Ground-state bootstrap of a double well coupled to three harmonic modes

On the whole of ℝ⁴, with ħ = 1, H = ½(p_x² + p_y² + p_z² + p_w²) + V and
  V = 0.25(x² − 1)² + 2y² + 2x²y² + 0.5(z − x/2)² + w² + 0.5x²w².
Bound the ground energy E₀ on both sides.

Bounds, including derived ones, are rounded outwards (lower ones down, upper ones up). Widths, growth factors and percentages come from the printed numbers, and keep two significant digits.

Expanded, V = 0.25x⁴ + 2x²y² + 0.5x²w² − 0.375x² − 0.5xz + 2y² + 0.5z² + w² + 0.25. The ground state is invariant under w → −w, y → −y and (x, z) → (−x, −z). The partial derivatives of V are
  V_x = x³ + 4xy² + xw² − 0.75x − 0.5z
  V_y = 4x²y + 4y
  V_z = −0.5x + z
  V_w = x²w + 2w
Stationarity, ⟨[H, O]⟩ = 0, gives
  O = xp_x: ⟨p_x²⟩ = ⟨x⁴⟩ + 4⟨x²y²⟩ + ⟨x²w²⟩ − 0.75⟨x²⟩ − 0.5⟨xz⟩
  O = yp_y: ⟨p_y²⟩ = 4⟨x²y²⟩ + 4⟨y²⟩
  O = zp_z: ⟨p_z²⟩ = −0.5⟨xz⟩ + ⟨z²⟩
  O = wp_w: ⟨p_w²⟩ = ⟨x²w²⟩ + 2⟨w²⟩
  O = xp_z − zp_x: −⟨x³z⟩ − 4⟨xy²z⟩ − ⟨xzw²⟩ − 0.5⟨x²⟩ + 1.75⟨xz⟩ + 0.5⟨z²⟩ = 0
So E₀ = ⟨ε⟩, with ε = 0.75x⁴ + 6x²y² + 1.5x²w² − 0.75x² − xz + 4y² + z² + 2w² + 0.25.

Every state has ⟨O†O⟩ ≥ 0, and the ground state also has ⟨O†[H, O]⟩ ≥ 0, as O cannot lower its energy. For O = ∂_x + W, with a polynomial W, these are ⟨P⟩ ≥ 0 and ⟨N⟩ ≥ 0, where
  P = xV_x + W² − W_x, N = ½V_xx − 2WV_x + 0.5|∇W|², and likewise in the other variables.

From below:
  O = ∂_x + 0.5x − 0.3z: P₁ = x⁴ + 4x²y² + x²w² − 0.5x² − 0.8xz + 0.09z² − 0.5
  O = ∂_y + 2y: P₂ = 4x²y² + 8y² − 2
  O = ∂_z − 0.3x + 0.9z: P₃ = 0.09x² − 1.04xz + 1.81z² − 0.9
  O = ∂_w + 1.4w: P₄ = x²w² + 3.96w² − 1.4
  ε − 0.5P₁ − 0.5P₂ − 0.5P₃ − 0.5P₄ = 0.25x⁴ + 2x²y² + 0.5x²w² − 0.545x² − 0.08xz + 0.05z² + 0.02w² + 2.65
This equals 2.3 + 2x²y² + 0.02w² + 0.5x²w² + Σ vᵀGv, where the positive pivots of G's Gaussian elimination show that it is a sum of squares:
  v = (x², 1), G = [0.25, −0.289; −0.289, 0.35], pivots ≈ 0.25, 0.016
  v = (z, x), G = [0.05, −0.04; −0.04, 0.033], pivots ≈ 0.050, 0.0010
Hence E₀ ≥ 2.3.

Give weight 1 to x, y and w and weight 2 to z and each momentum. Both conditions, for all O up to a total weight, and stationarity, for products of two such O, form a semidefinite program in the moments. Its least and greatest ⟨H⟩ bound E₀, and its duals are checked exactly. The width between the bounds is relative to the zero-point energy, E₀ − min V ≈ 2.95.

constraints | free moments | lower | upper | width | seconds
⟨V⟩ with position moments only | 11 | 0 | none | — | 0.1
weight 2, without ⟨O†[H, O]⟩ ≥ 0 | 11 | 2.36 | none | — | 0.2
weight 2 (15 operators) | 11 | 2.36 | 3.90 | 0.52 | 0.3
weight 3 (40 operators) | 39 | 2.9418 | 2.9845 | 0.014 | 0.6
weight 4 (100 operators) | 90 | 2.9456047 | 2.94572 | 3.9×10⁻⁵ | 4
weight 5 (216 operators) | 220 | 2.94561231 | 2.94561249 | 6.1×10⁻⁸ | 60

Trial states give E₀ ≤ 2.985 (Hartree product) and E₀ ≤ 2.94561238 (15 oscillator states a variable). The bootstrap's upper bound passes the first at weight 3.

With constraints left out at weight 4, each bound's distance from the opposite end of the best interval, [2.94561231, 2.94561238], grows by the factor in brackets:

restriction | lower | upper
no O above weight 2 mixes three variables | 2.945589 (×3.0) | 2.94584 (×2.1)
⟨O†O⟩ only without momenta | 2.83 (×15000) | 2.971 (×240)
no O of weight 4 acts on x | 2.9443 (×170) | 2.961 (×140)
no O of weight 4 acts on y | 2.94508 (×69) | 2.9553 (×90)
no O of weight 4 acts on w | 2.94540 (×28) | 2.9469 (×12)

The same constraints bound other means. The further columns are uncertified.

mean of | certified at weight 4 | a loose optimum at weight 2, without ⟨O†[H, O]⟩ ≥ 0 | Hartree product state
x² | [0.44114, 0.44163] | 1.16 | 0.41
y² | [0.21379, 0.21389] | 0.25 | 0.21
z² | [0.53905, 0.53914] | 0.68 | 0.50
w² | [0.32269, 0.32275] | 0.35 | 0.32
x²y² | [0.08198, 0.08211] | 0 within 10⁻⁴ | 0.086
z²w² | [0.17310, 0.17312] | not fixed | 0.16
y²w² | [0.06949, 0.06955] | not fixed | 0.068
x⁴ | [0.53554, 0.53614] | 1.35 | 0.46
p_x² | [0.61223, 0.61237] | 0.27 | 0.62

The covariance of x² and y² is in [−0.01249, −0.01220], so they are anticorrelated. O = 0.71x + z − 0.03x³ − 0.05xy² − 0.03xw² has zero mean, ⟨O[H, O]⟩ ≤ 0.7134 and ⟨O²⟩ ≥ 0.867, so E₁ − E₀ ≤ 0.823 (diagonalization gives 0.822). A Gaussian with variances 0.39, 0.21, 0.5 and 0.32 gives E₀ ≤ 2.9905, above the best upper bound by 1.5% of the zero-point energy.